Exactly solvable pieces for the mixed-spin (3/2, 1/2) Heisenberg model on a partly triangle-decorated prismatic pentagonal lattice, J = (1, 1, 1/4, 2/3)

Spins 3/2 (A sites) and 1/2 (B and C sites) sit on the infinite prismatic pentagonal lattice with an extra site joined to both ends of each bond of one kind. Its 2D cell has four sites (A, B1, B2, C), and B2(−1,0) is B2 shifted by (−1,0) cells. Each cell's seven bonds form four symmetry classes:
class 1, J₁ = 1: B1–B2, B1–B2(−1,0) (original bonds, making chains)
class 2, J₂ = 1: A–B1, A–B2(0,−1) (original bonds, making three-site paths)
class 3, J₃ = 1/4: A–A(1,0) (original bonds, making chains)
class 4, J₄ = 2/3: A–C, A–C(1,0) (making chains)
H = Σ J Sᵢ·Sⱼ counts each bond once, with ħ = 1. Bound the ground-state energy per site, e.

Decimal bounds are rounded outwards (lower ones down, upper ones up). Gaps and percentages come from the printed numbers.

Let cₖ be the mean of ⟨S·S⟩ over class k. The classes have 1/2, 1/2, 1/4 and 1/2 bonds per site, so e = (1/2)c₁ + (1/2)c₂ + (1/16)c₃ + (1/3)c₄. An operator inequality on a small piece, averaged over its symmetry copies, constrains c₁, c₂, c₃ and c₄ in any state. Minimizing e under such constraints gives a lower bound. A piece's sites are numbered as listed, and a sum of spins shares its letter with its quantum number.

Single bonds allow −3/4 ≤ c₁ ≤ 1/4 for spins 1/2 and 1/2, −5/4 ≤ c₂, c₄ ≤ 3/4 for spins 1/2 and 3/2 and −15/4 ≤ c₃ ≤ 9/4 for spins 3/2 and 3/2, so e ≥ −317/192, with the optimum c = (−3/4, −5/4, −15/4, −5/4).

Stars.
(a) On the two-arm star {C, A, A(−1,0)}, K = S₂+S₃ and T = S₁+K give S₁·K = (1/2)T(T+1) − (1/2)K(K+1) − 3/8, with minimum −2 at (K, T) = (3, 5/2) (next −3/2 at (2, 3/2), then −1 at (1, 1/2)). Its two bonds of class 4 give 2c₄ ≥ −2, which the last optimum's −5/2 violates.
(b) On the two-arm star {B1, B2, A}, K = S₂+S₃ and T = S₁+K give S₁·K = (1/2)T(T+1) − (1/2)K(K+1) − 3/8, with minimum −3/2 at (K, T) = (2, 3/2) (next −1 at (1, 1/2), then 1/2 at (1, 3/2)). Its bonds 1–2 (class 1) and 1–3 (class 2) give c₁ + c₂ ≥ −3/2, which the last optimum's −2 violates.
(c) On the three-arm star {B1, B2, B2(−1,0), A}, K = S₂+S₃+S₄ and T = S₁+K give S₁·K = (1/2)T(T+1) − (1/2)K(K+1) − 3/8, with minimum −7/4 at (K, T) = (5/2, 2) (next −5/4 at (3/2, 1), then −3/4 at (1/2, 0)). Its bonds 1–2, 1–3 (class 1) and 1–4 (class 2) give 2c₁ + c₂ ≥ −7/4, which the last optimum's −11/4 violates.
(d) On the six-arm star {A, B1, C, B2(0,−1), C(1,0), A(1,0), A(−1,0)}, K = S₂+…+S₇ and T = S₁+K give S₁·K = (1/2)T(T+1) − (1/2)K(K+1) − 15/8, with minimum −9 at (K, T) = (5, 7/2) (next −15/2 at (4, 5/2), then −6 at (3, 3/2)). Its bonds 1–2, 1–4 (class 2), 1–6, 1–7 (class 3) and 1–3, 1–5 (class 4) give 2c₂ + 2c₃ + 2c₄ ≥ −9, which the last optimum's −25/2 violates.
By (a), (b), (c) and (d), e = (13/96)(2c₄) + (3/8)(c₁ + c₂) + (1/16)(2c₁ + c₂) + (1/32)(2c₂ + 2c₃ + 2c₄) ≥ −13/48 − 9/16 − 7/64 − 9/32 = −235/192, now at c = (−1/4, −5/4, −9/4, −1).

Simplices.
(e) On the triangle {C, A, A(−1,0)}, T = S₁+S₂+S₃ gives S₁·S₂ + S₁·S₃ + S₂·S₃ = (1/2)T(T+1) − 33/8, with minimum −15/4 at T = 1/2 (next −9/4 at 3/2, then 1/4 at 5/2). Its bonds 2–3 (class 3) and 1–2, 1–3 (class 4) give c₃ + 2c₄ ≥ −15/4, which the last optimum's −17/4 violates.
By (a), (b) and (e), e = (5/48)(2c₄) + (1/2)(c₁ + c₂) + (1/16)(c₃ + 2c₄) ≥ −5/24 − 3/4 − 15/64 = −229/192, now at c = (−1/4, −5/4, −7/4, −1).

Pieces with weighted inner bonds.
(f) On the triangle {C, A, A(−1,0)}, K = S₂+S₃ and T = S₁+K give 4S₁·K + S₂·S₃ = 2T(T+1) − (3/2)K(K+1) − 21/4, with minimum −27/4 at (K, T) = (1, 1/2) and (2, 3/2) (next −23/4 at (3, 5/2), then −15/4 at (0, 1/2)). Its bonds 2–3 (class 3) and 1–2, 1–3 (class 4), counted with their weights, give c₃ + 8c₄ ≥ −27/4, which the last optimum's −39/4 violates.
(g) On the 7-site piece {A, B1, B2(0,−1), C, A(−1,0), C(1,0), A(1,0)}, K = S₄+S₅, L = S₆+S₇, M = S₂+S₃+K+L and T = S₁+M give 4S₁·M + 3S₆·S₇ + 3S₄·S₅ = 2T(T+1) − 2M(M+1) + (3/2)L(L+1) + (3/2)K(K+1) − 21, with minimum −63/2 at (K, L, M, T) = (1, 1, 3, 3/2), (1, 2, 4, 5/2) and (2, 2, 5, 7/2) (next −51/2), up to swapping like groups of sites. Its bonds 1–2, 1–3 (class 2), 1–5, 1–7 (class 3) and 1–4, 1–6, 4–5, 6–7 (class 4), counted with their weights, give 8c₂ + 8c₃ + 14c₄ ≥ −63/2, which the last optimum's −38 violates.
By (b), (c), (f) and (g), e = (67/150)(c₁ + c₂) + (2/75)(2c₁ + c₂) + (43/1200)(c₃ + 8c₄) + (1/300)(8c₂ + 8c₃ + 14c₄) ≥ −67/100 − 7/150 − 387/1600 − 21/200 = −1021/960, now at c = (−1/4, −5/4, −31/20, −13/20).

Trial states give upper bounds.
Point the spins in a plane, with A at 0°, B1 at 180°, B2 at 45°, C at 135°, and turn them by 90° and 225° per cell along the two axes. Then c₁ = (1/4)cos 135°, c₂ = (3/4)cos 180°, c₃ = (9/4)cos 90° and c₄ = (3/4)cos 135°, so e ≤ −0.6401.
Put B1 and C down and A and B2 up, reversing with each step along the second axis. Then 2 of 2, 2 of 2, 0 of 1 and 2 of 2 bonds are antiparallel, so c = (−1/4, −3/4, 9/4, −3/4) and e ≤ −39/64 < −0.6093.
On each antiparallel bond, with i up and j down, now apply exp(−2iθ SˣᵢSʸⱼ), and write s = sin θ, u = cos θ. These gates commute, and a partner of spin S shortens a site's mean spin by u^(2S). Summing 2S over a site's partners gives m = 4 (A), 5 (B1, B2) and 6 (C). With g = uᵐ⁻¹, a gated bond's ⟨S·S⟩ is multiplied by gᵢgⱼ + s(gᵢ + gⱼ), and any other's by u^(2S) for each partner that its ends don't share:
  c₁ = −(1/4)u⁸ − (1/2)su⁴
  c₂ = −(3/4)u⁷ − (3/4)su³ − (3/4)su⁴
  c₃ = (9/4)u⁶
  c₄ = −(3/4)u⁸ − (3/4)su³ − (3/4)su⁵
At s = 0.25, c ≈ (−0.3030, −0.9334, 1.8539, −0.9091) and e ≤ −0.8053.
Or isolate the two-arm star {A, B1, B2(0,−1)}, repeated in every cell, and leave the other spin unpolarized. Rotation-averaged ground states make all other bonds vanish. On {A, B1, B2(0,−1)}, K = S₂+S₃ and T = S₁+K give S₁·K = (1/2)T(T+1) − (1/2)K(K+1) − 15/8, with minimum −5/2 at (K, T) = (1, 1/2). So e ≤ (−5/2)/4 = −5/8 = −0.625.

Each row keeps the pieces above it, except in the last column. Gaps run from the exact fractions above to the −0.8053 of the gated state, relative to its magnitude.
pieces added | inequalities kept for these pieces (the strongest for each left side) | e ≥ | gap | e ≥ from these and single bonds
single bonds | 8 | −1.6511 | 105% | −1.6511
stars | 19 | −1.2240 | 52% | −1.2240
simplices | 1 | −1.1928 | 48% | −1.4948
pieces with weighted inner bonds | 19 | −1.0636 | 32% | −1.3136
The last column also rests on:
  for simplices, e = (1/2)c₁ + (1/2)c₂ + (5/24)c₄ + (1/16)(c₃ + 2c₄) ≥ −3/8 − 5/8 − 25/96 − 15/64 = −287/192
  for pieces with weighted inner bonds, e = (1/2)c₁ + (71/150)c₂ + (43/1200)(c₃ + 8c₄) + (1/300)(8c₂ + 8c₃ + 14c₄) ≥ −3/8 − 71/120 − 387/1600 − 21/200 = −1261/960
Of the inequalities kept in all rows together, 32 aren't printed above, as no bound in the table needs them.

So −1.0636 ≤ e ≤ −0.8053. The gated state leaves slack 0.2636 in (b), 0.2106 in (c), 1.3311 in (f) and 26.1366 in (g). Multiplied by 67/150, 2/75, 43/1200 and 1/300, that is 46%, 2%, 18% and 34% of the gap of 0.2583. With e ≤ −0.8053, the inequalities above force c₂ ≤ −0.183; c₃ ≥ −3.568; −1.000 ≤ c₄ ≤ 0.504.

Varying J₃ alone also uses:
  2c₂ + 2c₃ ≥ −15/2, from equal weights on the four-arm star {A, B1, B2(0,−1), A(1,0), A(−1,0)}
  c₃ + 12c₄ ≥ −39/4, from weights 6 (1–2, 1–3) and 1 (2–3) on the triangle {C, A, A(−1,0)}
  8c₃ + 7c₄ ≥ −99/4, from weights 4 (1–2, 1–3, 1–4) and 3 (3–4) on the tailed triangle {A, A(1,0), C, A(−1,0)}
The bound is then a broken line:
J₃ | optimal c | e ≥
0 to 1/9 | (−1/4, −5/4, 9/4, −1) | −13/12 + (9/16)J₃
1/9 to 1/6 | (−1/4, −5/4, −3/4, −3/4) | −1 − (3/16)J₃
1/6 to 16/21 | (−1/4, −5/4, −31/20, −13/20) | −29/30 − (31/80)J₃
16/21 to 1 | (−1/4, −5/4, −5/2, −3/28) | −11/14 − (5/8)J₃
1 to 2 | (−1/2, −3/4, −3, −3/28) | −37/56 − (3/4)J₃